Bounds on the magnetization of the Hubbard model on a chain with four-rings and four sites per cell at n = 1

Spin-½ electrons move on an infinite one-dimensional lattice with sites A, B, C and D in each cell. Each cell's bonds, with the far end's cell offset in brackets, are of four types:
  α: A–D
  β: B–D, C–D
  γ: A–A(1)
  δ: D–D(1)
Coordination numbers are 3 for A, 1 for B and C, and 5 for D.

  H = −Σ_bonds t T_ij + Σ_sites (U/2) q_i²,

with T_ij = Σ_σ (c†_iσ c_jσ + h.c.) and q_i = n_i − 1. Here t = 1 and U = 2. There is n = 1 electron per site. Let m be twice the total Sᶻ per site, and e(m) the lowest energy per site at that m. How large can m be in a ground state, with and without a field term −b m?

Bounds are rounded outwards (lower ones down, upper ones up), the lines' intercepts down and trial values Φ up; a tiny safety margin can shift even round values. Percentages come from the printed numbers, and the percentage of saturation is rounded up.

Lower bounds come from Anderson's argument. In a symmetry-averaged state equivalent terms have equal means, so one cell of H − 2bSᶻ has the same mean as any cluster operator h with the same total coefficient for each type of term. That mean is at least the lowest level of h over all particle numbers, or the sum of these if several clusters share h. The equivalent sites are B ~ C. The coefficients are optimized on the sites A0 D0 A1 D1 (I) and A0 B0 C0 D0 (II), and then on A0 D0 A1 B1 C1 D1 A2 D2, there with T_ij and S_i·S_j allowed on further pairs (S_i the spin at i), in 8 s a point. Sites are named by position, so B1 is site B of cell 1. Upper bounds are from matrix-product states of bond dimension up to 56. The gap between the two is given relative to the energy 0.816 that the lowest trial state gains over uncorrelated sites, filled at random so as to minimize just the on-site terms. These have energy 0.

At m = 1/4, with sites numbered from 1 as listed, the coefficients on four sites, at b = 0.03, round to
  h on I = −0.99(T_12 + T_34)/2 − T_13 − T_24 + (q_1² + q_3²)/2 + 0.73(q_2² + q_4²)/2 − 0.06(Sᶻ_1 + Sᶻ_3)/2 + 0.51(Sᶻ_2 + Sᶻ_4)/2.
  h on II = −0.01 T_14 − 2(T_24 + T_34)/2 + 2(q_2² + q_3²)/2 + 0.27 q_4² − 0.12(Sᶻ_2 + Sᶻ_3)/2 − 0.57 Sᶻ_4.
With 0, 1, 2, … electrons the lowest levels are about 1.73, −0.25, −1.96, −2.74, −3.237, −2.74, −1.96, −0.25, 1.73 on I; 2.27, 0.04, −1.62, −2.111, −2.111, −2.111, −1.62, 0.04, 2.27 on II. The proved minima give e ≥ [−3.2368 − 2.1110 + 0.03]/4 ≥ −1.330. A separate certificate, not shown, has less rounded coefficients, and its own minima over all particle numbers give −1.328.

At m = 5/6, the coefficients on four sites, at b = 2.65, round to
  h on I = −(T_12 + T_34)/2 − T_13 − T_24 + (q_1² + q_3²)/2 + 1.02(q_2² + q_4²)/2 − 5.3(Sᶻ_1 + Sᶻ_3)/2 − 4.18(Sᶻ_2 + Sᶻ_4)/2.
  h on II = −2(T_24 + T_34)/2 + 2(q_2² + q_3²)/2 − 0.02 q_4² − 10.6(Sᶻ_2 + Sᶻ_3)/2 − 1.12 Sᶻ_4.
The levels are about 2.02, −1.19, −3.36, −4.57, −4.740, −4.57, −3.36, −1.19, 2.02 on I; 1.98, −2.22, −5.867, −5.868, −5.868, −5.868, −5.867, −2.22, 1.98 on II. The proved minima give e ≥ [−4.7401 − 5.8677 + 2.65 × 10/3]/4 ≥ −0.444. A separate certificate with less rounded coefficients gives −0.443.

The table's other lower bounds, including all those on 8 sites, come from separate certificates that are not shown. Unless stated otherwise, what follows uses the better lower bound in each row. Full polarization is m = 1. Each certificate holds at every m, as a line of slope b below e(m).
m | lower bound, 4 sites | lower bound, 8 sites | upper bound | gap | the better bound's line
0 | −1.332 | −0.901 | −0.816 | 10% | −0.901
1/4 | −1.328 | −0.898 | −0.808 | 11% | −0.907 + 0.035m
1/2 | −1.047 | −0.817 | −0.698 | 15% | −1.315 + 0.996m
2/3 | −0.844 | −0.643 | −0.575 | 8.3% | −1.346 + 1.054m
3/4 | −0.664 | −0.552 | −0.496 | 6.9% | −1.43 + 1.17m
5/6 | −0.443 | −0.425 | −0.371 | 6.6% | −2.55 + 2.549m
The fully polarized state is a single product state, with e(1) = 0 exactly.

Without a field, no line may lie above a trial energy at the ground state's m. Here the state with m = 0 reaches −0.816, so m ≤ (−0.816 + 1.315)/0.996 ≤ 0.51. That is 51% of saturation at most. The lattice is bipartite with equal sublattices and half filled, so by Lieb's theorem finite periodic samples of even length have singlet ground states. By convexity and spin reversal e(0) is the minimum, so full polarization costs at least 0.000 + 0.816 = 0.816 and at most 0.000 + 0.901 = 0.901 per site. To beat the state with m = 5/6, saturation needs b ≥ (0.000 + 0.371)/(1/6) ≥ 2.226.

In a field, m minimizes e − bm. A line a + sm and a trial value Φ of e − bm then require a + (s − b)m ≤ Φ.
  At b = 0.5 the state with m = 1/2 reaches −0.948, so m ≥ (−0.948 + 0.901)/(0 − 0.5) ≥ 0.09 and m ≤ (−0.948 + 1.346)/(1.054 − 0.5) ≤ 0.72.
  At b = 1 the state with m = 3/4 reaches −1.246, so m ≥ (−1.246 + 0.907)/(0.035 − 1) ≥ 0.35 and m ≤ (−1.246 + 2.550)/(2.549 − 1) ≤ 0.85.
  At b = 1.5 the state with m = 3/4 reaches −1.621, so m ≥ (−1.621 + 1.346)/(1.054 − 1.5) ≥ 0.61 and m ≤ (−1.621 + 2.550)/(2.549 − 1.5) ≤ 0.89.
  At b = 2 the state with m = 5/6 reaches −2.037, so m ≥ (−2.037 + 1.430)/(1.17 − 2) ≥ 0.73 and m ≤ (−2.037 + 2.550)/(2.549 − 2) ≤ 0.94.

Convexity also brackets the field that holds a given m between chords (lower limits under 0.01 are left out):
  m = 1/4: b ≤ (−0.575 + 0.898)/(5/12) ≤ 0.78
  m = 1/2: b ≤ (−0.496 + 0.817)/0.25 ≤ 1.29
  m = 2/3: b ≥ (−0.643 + 0.808)/(5/12) ≥ 0.39 and b ≤ (−0.371 + 0.643)/(1/6) ≤ 1.64
  m = 3/4: b ≥ (−0.552 + 0.698)/0.25 ≥ 0.58 and b ≤ (−0.371 + 0.552)/(1/12) ≤ 2.18
  m = 5/6: b ≥ (−0.425 + 0.575)/(1/6) ≥ 0.90 and b ≤ (0.000 + 0.425)/(1/6) ≤ 2.55